Order of two Bloch levels at Z in a tetragonal lattice with space group P4₂/ncm

A particle in the infinite continuum has H = −∇² + V, with

V = −3 C₁ + C₂ + C₃
C₁ = cos x cos y cos z
C₂ = cos 2x + cos 2y
C₃ = sin x sin 2z + sin y sin 2z

The coordinates are the phases bᵢ·r of the cell's reciprocal basis, so ∇² = ∂x² + ∂y² + 1.5∂z², with energies in units of ħ²b₁²/2m. Reciprocal vectors G = (h, j, l) have integer entries, and |G|² = h² + j² + 1.5l².

At Bloch vector k = (0, 0, 1/2), sector A is even under (x, y, z) → (x + π, y + π, −z) and (y, x, z), and odd under (−y + π, −x + π, z). Sector B is odd under (y, x, z), (−y + π, −x + π, z) and (x + π, y + π, −z). Bound their lowest levels, E_A and E_B, and Δ = E_B − E_A.

Bounds are rounded outwards (lower ones down, upper ones up). Percentages and bounds on Δ come from the printed numbers.

Term by term V ≥ −(3×1 + 1×2 + 1×2) = −7, and subdividing the cell proves V ≥ v = −4.01.

Sector A has symmetrized waves of kinetic energy 1.375, 2.375, 4.375, …, of which 19 are needed.

function | kinetic energy t | mean square
f₁ = cos x sin(z/2) + cos y sin(z/2) | 1.375 | 1/2
f₂ = cos x sin(3z/2) + cos y sin(3z/2) | 4.375 | 1/2
f₃ = cos(2x + y) sin(z/2) + cos(x + 2y) sin(z/2) | 5.375 | 1/2
f₄ = cos(2x − y) sin(z/2) + cos(x − 2y) sin(z/2) | 5.375 | 1/2
f₅ = sin(x + y) cos(3z/2) | 5.375 | 1/4
f₆ = sin 2x cos(3z/2) + sin 2y cos(3z/2) | 7.375 | 1/2
f₇ = cos(2x + y) sin(3z/2) + cos(x + 2y) sin(3z/2) | 8.375 | 1/2
f₈ = cos(2x − y) sin(3z/2) + cos(x − 2y) sin(3z/2) | 8.375 | 1/2
f₉ = cos 3x sin(z/2) + cos 3y sin(z/2) | 9.375 | 1/2
f₁₀ = sin(2x + 2y) cos(3z/2) | 11.375 | 1/4
f₁₁ = sin(x + y) cos(5z/2) | 11.375 | 1/4
f₁₂ = cos 3x sin(3z/2) + cos 3y sin(3z/2) | 12.375 | 1/2
f₁₃ = cos(3x + 2y) sin(z/2) + cos(2x + 3y) sin(z/2) | 13.375 | 1/2
f₁₄ = sin(3x + y) cos(3z/2) + sin(x + 3y) cos(3z/2) | 13.375 | 1/2
f₁₅ = sin 2x cos(5z/2) + sin 2y cos(5z/2) | 13.375 | 1/2
f₁₆ = cos(3x + 2y) sin(3z/2) + cos(2x + 3y) sin(3z/2) | 16.375 | 1/2
f₁₇ = cos(4x + y) sin(z/2) + cos(x + 4y) sin(z/2) | 17.375 | 1/2
f₁₈ = sin(2x + 2y) cos(5z/2) | 17.375 | 1/4
f₁₉ = sin(3x + y) cos(5z/2) + sin(x + 3y) cos(5z/2) | 19.375 | 1/2

C₁f₁ = −(1/4) f₁ + (1/4) f₂ − (1/8) f₃ − (1/8) f₄ + (1/8) f₇ + (1/8) f₈
C₂f₁ = (1/2) f₁ + (1/2) f₃ + (1/2) f₄ + (1/2) f₉
C₃f₁ = (1/2) f₅ + (1/4) f₆ − (1/2) f₁₁ − (1/4) f₁₅
Vf₁ = 1.25 f₁ − 0.75 f₂ + 0.875 f₃ + 0.875 f₄ + 0.5 f₅ + 0.25 f₆ − 0.375 f₇ − 0.375 f₈ + 0.5 f₉ − 0.5 f₁₁ − 0.25 f₁₅
C₁f₃ = −(1/8) f₁ + (1/8) f₂ − (1/8) f₃ + (1/8) f₇ − (1/8) f₉ + (1/8) f₁₂ − (1/8) f₁₃ + (1/8) f₁₆
C₂f₃ = (1/2) f₁ + (1/2) f₄ + (1/2) f₁₃ + (1/2) f₁₇
C₃f₃ = −(1/2) f₅ − (1/4) f₆ + (1/2) f₁₀ + (1/2) f₁₁ + (1/4) f₁₄ + (1/4) f₁₅ − (1/2) f₁₈ − (1/4) f₁₉
Vf₃ = 0.875 f₁ − 0.375 f₂ + 0.375 f₃ + 0.5 f₄ − 0.5 f₅ − 0.25 f₆ − 0.375 f₇ + 0.375 f₉ + 0.5 f₁₀ + 0.5 f₁₁ − 0.375 f₁₂ + 0.875 f₁₃ + 0.25 f₁₄ + 0.25 f₁₅ − 0.375 f₁₆ + 0.5 f₁₇ − 0.5 f₁₈ − 0.25 f₁₉

So f₁ has energy θ = 1.375 + 1.25 = 2.625, and squared couplings (after normalization) w₂ = 0.75² = 0.5625, w₃ = 0.875² = 0.765625, w₄ = 0.875² = 0.765625, w₅ = 0.5²/2 = 0.125, w₆ = 0.25² = 0.0625, w₇ = 0.375² = 0.140625, w₈ = 0.375² = 0.140625, w₉ = 0.5² = 0.25, w₁₁ = 0.5²/2 = 0.125 and w₁₅ = 0.25² = 0.0625. Orthogonal to f₁ and f₃, H ≥ t + v ≥ 2.375 − 4.01 = −1.635. So E = −1.64 is a lower bound if the Schur complement of H − E on f₁ and f₃ is nonnegative. Each other function lowers that by at most the product of its couplings over t + v − E, which leaves 1/2 × [[a, b], [b, c]], with
a = 4.265 − 0.5625/2.005 − 0.890625/3.005 − 0.0625/5.005 − 0.28125/6.005 − 0.25/7.005 − 0.125/9.005 − 0.0625/11.005 ≥ 3.573
c = 7.39 − 0.140625/2.005 − 0.375/3.005 − 0.0625/5.005 − 0.140625/6.005 − 0.140625/7.005 − 0.25/9.005 − 0.140625/10.005 − 0.890625/11.005 − 0.140625/14.005 − 0.375/15.005 − 0.0625/17.005 ≥ 6.977
|b| = |0.875 − 0.28125/2.005 − 0.3125/3.005 + 0.0625/5.005 − 0.140625/6.005 − 0.1875/7.005 + 0.125/9.005 + 0.0625/11.005| ≤ 0.613
As a > 0 and ac ≥ b², E_A ≥ −1.64. From above, f₁ + u f₃ has energy (2.625 + 1.75 u + 5.75 u²)/(1 + u²), and u = −0.26 gives E_A ≤ 2.40.

Sector B starts at t = 1.375, 4.375, 4.375, …, of which 15 are needed.

function | t | mean square
g₁ = sin x cos(z/2) − sin y cos(z/2) | 1.375 | 1/2
g₂ = sin x cos(3z/2) − sin y cos(3z/2) | 4.375 | 1/2
g₃ = sin(2x + y) cos(z/2) − sin(x + 2y) cos(z/2) | 5.375 | 1/2
g₄ = sin(2x − y) cos(z/2) + sin(x − 2y) cos(z/2) | 5.375 | 1/2
g₅ = cos 2x sin(3z/2) − cos 2y sin(3z/2) | 7.375 | 1/2
g₆ = sin(2x + y) cos(3z/2) − sin(x + 2y) cos(3z/2) | 8.375 | 1/2
g₇ = sin(2x − y) cos(3z/2) + sin(x − 2y) cos(3z/2) | 8.375 | 1/2
g₈ = sin 3x cos(z/2) − sin 3y cos(z/2) | 9.375 | 1/2
g₉ = sin 3x cos(3z/2) − sin 3y cos(3z/2) | 12.375 | 1/2
g₁₀ = sin(3x + 2y) cos(z/2) − sin(2x + 3y) cos(z/2) | 13.375 | 1/2
g₁₁ = cos(3x + y) sin(3z/2) − cos(x + 3y) sin(3z/2) | 13.375 | 1/2
g₁₂ = cos 2x sin(5z/2) − cos 2y sin(5z/2) | 13.375 | 1/2
g₁₃ = sin(3x + 2y) cos(3z/2) − sin(2x + 3y) cos(3z/2) | 16.375 | 1/2
g₁₄ = sin(4x + y) cos(z/2) − sin(x + 4y) cos(z/2) | 17.375 | 1/2
g₁₅ = cos(3x + y) sin(5z/2) − cos(x + 3y) sin(5z/2) | 19.375 | 1/2

C₁g₁ = (1/8) g₃ + (1/8) g₄ + (1/8) g₆ + (1/8) g₇
C₂g₁ = −(1/2) g₁ − (1/2) g₃ + (1/2) g₄ + (1/2) g₈
C₃g₁ = −(1/4) g₅ − (1/4) g₁₂
Vg₁ = −0.5 g₁ − 0.875 g₃ + 0.125 g₄ − 0.25 g₅ − 0.375 g₆ − 0.375 g₇ + 0.5 g₈ − 0.25 g₁₂
C₁g₃ = (1/8) g₁ + (1/8) g₂ − (1/8) g₃ − (1/8) g₆ + (1/8) g₈ + (1/8) g₉ + (1/8) g₁₀ + (1/8) g₁₃
C₂g₃ = −(1/2) g₁ + (1/2) g₄ − (1/2) g₁₀ + (1/2) g₁₄
C₃g₃ = (1/4) g₅ − (1/4) g₁₁ + (1/4) g₁₂ − (1/4) g₁₅
Vg₃ = −0.875 g₁ − 0.375 g₂ + 0.375 g₃ + 0.5 g₄ + 0.25 g₅ + 0.375 g₆ − 0.375 g₈ − 0.375 g₉ − 0.875 g₁₀ − 0.25 g₁₁ + 0.25 g₁₂ − 0.375 g₁₃ + 0.5 g₁₄ − 0.25 g₁₅

Here θ = 1.375 − 0.5 = 0.875, and w₃ = 0.875² = 0.765625, w₄ = 0.125² = 0.015625, w₅ = 0.25² = 0.0625, w₆ = 0.375² = 0.140625, w₇ = 0.375² = 0.140625, w₈ = 0.5² = 0.25 and w₁₂ = 0.25² = 0.0625. Keeping g₁ and g₃, with E = 0.32 below 4.375 − 4.01:
a = 0.555 − 0.015625/1.045 − 0.0625/3.045 − 0.28125/4.045 − 0.25/5.045 − 0.0625/9.045 ≥ 0.3935
c = 5.43 − 0.140625/0.045 − 0.25/1.045 − 0.0625/3.045 − 0.140625/4.045 − 0.140625/5.045 − 0.140625/8.045 − 0.890625/9.045 − 0.140625/12.045 − 0.25/13.045 − 0.0625/15.045 ≥ 1.8316
|b| = |−0.875 − 0.0625/1.045 + 0.0625/3.045 + 0.140625/4.045 + 0.1875/5.045 + 0.0625/9.045| ≤ 0.8355
As a > 0 and ac ≥ b², E_B ≥ 0.32. From above, g₁ + u g₃ has energy (0.875 − 1.75 u + 5.75 u²)/(1 + u²), and u = 0.17 gives E_B ≤ 0.723.

So far −2.08 ≤ Δ ≤ 2.363, which leaves the order open. Now let P project on a sector's n functions of least kinetic energy, listed above or not. Ritz's upper bound ignores the rest. Schur's lower bound keeps the couplings to them, but lowers V to −4.01 among them. Aronszajn's lowers W = V + 4.01 ≥ 0 to WP(PWP)⁻¹PW, and also bounds the second level, which Temple's inequality needs.

sector | n | Ritz (upper) | Schur | Aronszajn | Temple | (upper − best lower)/splitting | time
A | 1 | 2.63 | −1.64 | −1.64 | no bound | 346% | 11 ms
A | 4 | 2.14 | 0.50 | 0.77 | no bound | 111% | 9 ms
A | 11 | 1.97 | 1.82 | 1.83 | −5.18 | 11% | 8 ms
A | 25 | 1.8915 | 1.8838 | 1.8841 | 1.4266 | 0.60% | 18 ms
A | 59 | 1.88589 | 1.88569 | 1.88569 | 1.86473 | 0.016% | 22 ms
A | 131 | 1.8857209 | 1.8857192 | 1.8857192 | 1.8854103 | 0.00014% | 57 ms
B | 1 | 0.88 | 0.11 | 0.21 | no bound | 54% | 4 ms
B | 3 | 0.88 | 0.10 | 0.21 | −2.19 | 54% | 4 ms
B | 8 | 0.680 | 0.632 | 0.633 | 0.584 | 3.8% | 5 ms
B | 18 | 0.6530 | 0.6511 | 0.6511 | 0.6444 | 0.15% | 6 ms
B | 41 | 0.651668 | 0.651578 | 0.651579 | 0.650984 | 0.0072% | 11 ms
B | 96 | 0.65159281 | 0.65159265 | 0.65159265 | 0.65159067 | 1.3×10⁻⁵% | 24 ms

Hence −1.23412825 ≤ Δ ≤ −1.23412639, and B is lower. Among all the levels at this k (uncertified), E_A is shared by bands 11 and 12 and E_B is shared by bands 5 and 6.

First-order perturbation theory gives Δ = −1.75. Second order gives 2.625 − 0.5625/3 − 1.65625/4 − 0.0625/6 − 0.28125/7 − 0.25/8 − 0.125/10 − 0.0625/12 ≈ 1.9239 for A, which is provably too high, by about 3.1% of |Δ|. For B it gives 0.875 − 0.78125/4 − 0.0625/6 − 0.28125/7 − 0.25/8 − 0.0625/12 ≈ 0.5926, which is provably too low, by about 4.8% of |Δ|.

Against E_B ≈ 0.6516, at n = 8 the Ritz value, 0.6800, is 0.0284 too high and the Schur bound, 0.6323, is 0.0193 too low. The omitted part of the state has mean kinetic energy 10 and mean potential −0.5 (uncertified), where the bound assumes −4.01. Giving every omitted function the least of their kinetic energies, 9.375, makes the Schur bound 0.6230, which multiplies its error by 1.5. Using the floor −7 instead makes the Schur bound 0.5634, which multiplies its error by 4.6.